The first light-hole miniband of a GaAs/AlGaAs superlattice with three layers in 8.8 nm

At zero in-plane momentum, a light hole's envelope u(z) has H = −(d/dz) p (d/dz) + V, with p = (38.1/m) meV nm² for a relative mass m. These model layers repeat without end:

layer | material | d (nm) | V (meV) | m
1 | Al0.4Ga0.6As | 0.8 | 200 | 0.13
2 | GaAs | 6 | 0 | 0.09
3 | Al0.1Ga0.9As | 2 | 50 | 0.1

Enclose miniband 1 for all Bloch vectors, in meV.

All bounds are rounded outwards (lower ones down, upper ones up). Widths, gaps and percentages come from the printed bounds.

A free (Neumann) cut lets u jump, so it can only lower the levels. A hard (Dirichlet) one forces u = 0, and can only raise them. Neither leaves any dependence on the Bloch vector. Cutting all three interfaces leaves boxes with levels V + p(jπ/d)², from j = 0 if free and j = 1 if hard. Here p ≈ 293.1, 423.3, 381.0 and pπ²/d² ≈ 4520, 116.1, 940.1. Rounded outwards, the free levels start 0, 50 and the hard ones 117, 465.

Each level is certified by a count. A layer's solution with end values u and w gives ⟨H − E⟩ = a(u² + w²) − 2buw, where q = √(|E − V|/p), a = pq cot qd and b = pq/sin qd (hyperbolic if E < V). Adding these forms gives an exact Schur complement, a cyclic matrix in which neighbouring interfaces couple by −b (the last by +b if u is antiperiodic). So the levels below E number Σ ⌊qd/π⌋, over layers with E > V, plus that matrix's negative pivots (Wittrick–Williams).

By Floquet theory the bottom of miniband 1 is the first periodic level. At E = 23.3, with p and q unrounded in the later columns:

layer | E − V | q | qd | a | b
1 | −176.7 | 0.7765 | 0.621 | 412.30 | 343.81
2 | 23.3 | 0.2346 | 1.408 | 16.35 | 100.65
3 | −26.7 | 0.2647 | 0.529 | 207.98 | 181.88

From the interface before layer 1, the diagonal is 620.28, 428.65, 224.33 and the corner entry −181.88. These rounded entries have pivots 620, 238, 0.52, of the same signs as the exact ones, so the count is 0 + 0 = 0 and the bottom is above 23.3.

The top of miniband 1 is the first antiperiodic level. At E = 52.8:

layer | E − V | q | qd | a | b
1 | −147.2 | 0.7087 | 0.567 | 404.78 | 347.43
2 | 52.8 | 0.3532 | 2.119 | −91.29 | 175.17
3 | 2.8 | 0.0857 | 0.171 | 188.63 | 191.44

From the interface before layer 1, the diagonal is 593.41, 313.49, 97.34 and the corner entry 191.44. These rounded entries have pivots 593, 110, −0.58, of the same signs as the exact ones, so the count is 0 + 1 = 1 and the top is below 52.8.

Bisecting on the same count gives the levels for each choice of cut:

cut at | bottom ≥ | top ≤ | excess over the last row's width | time
every interface | 0 | 117 | 298% | –
middle of layer 1 only | 22.0 | 54.3 | 9.8% | 48 ms on average
middle of layer 2 only | 22.8 | 101.1 | 166% | –
middle of layer 3 only | 20.2 | 56.8 | 24% | –
no cut | 23.35 | 52.76 | – | 35 ms

The free cut in layer 1 loses about 1.4 at the bottom. Adding γu² just after it and subtracting γu² just before it changes nothing in the uncut crystal, but makes the bound 23.03 at γ = 20, 23.35 at γ = 40 and 21.86 at γ = 79 meV nm. These γ are chosen from the uncut crystal's edge state, as about half, once and twice its p(du/dz)/u ≈ 39.6 there.

With no cut, the bottom is also at most 23.36 and the top at least 52.75, so the width lies in [29.39, 29.41]. Miniband 2 starts in [103.74, 103.75], so the gap above lies in [50.98, 51.00].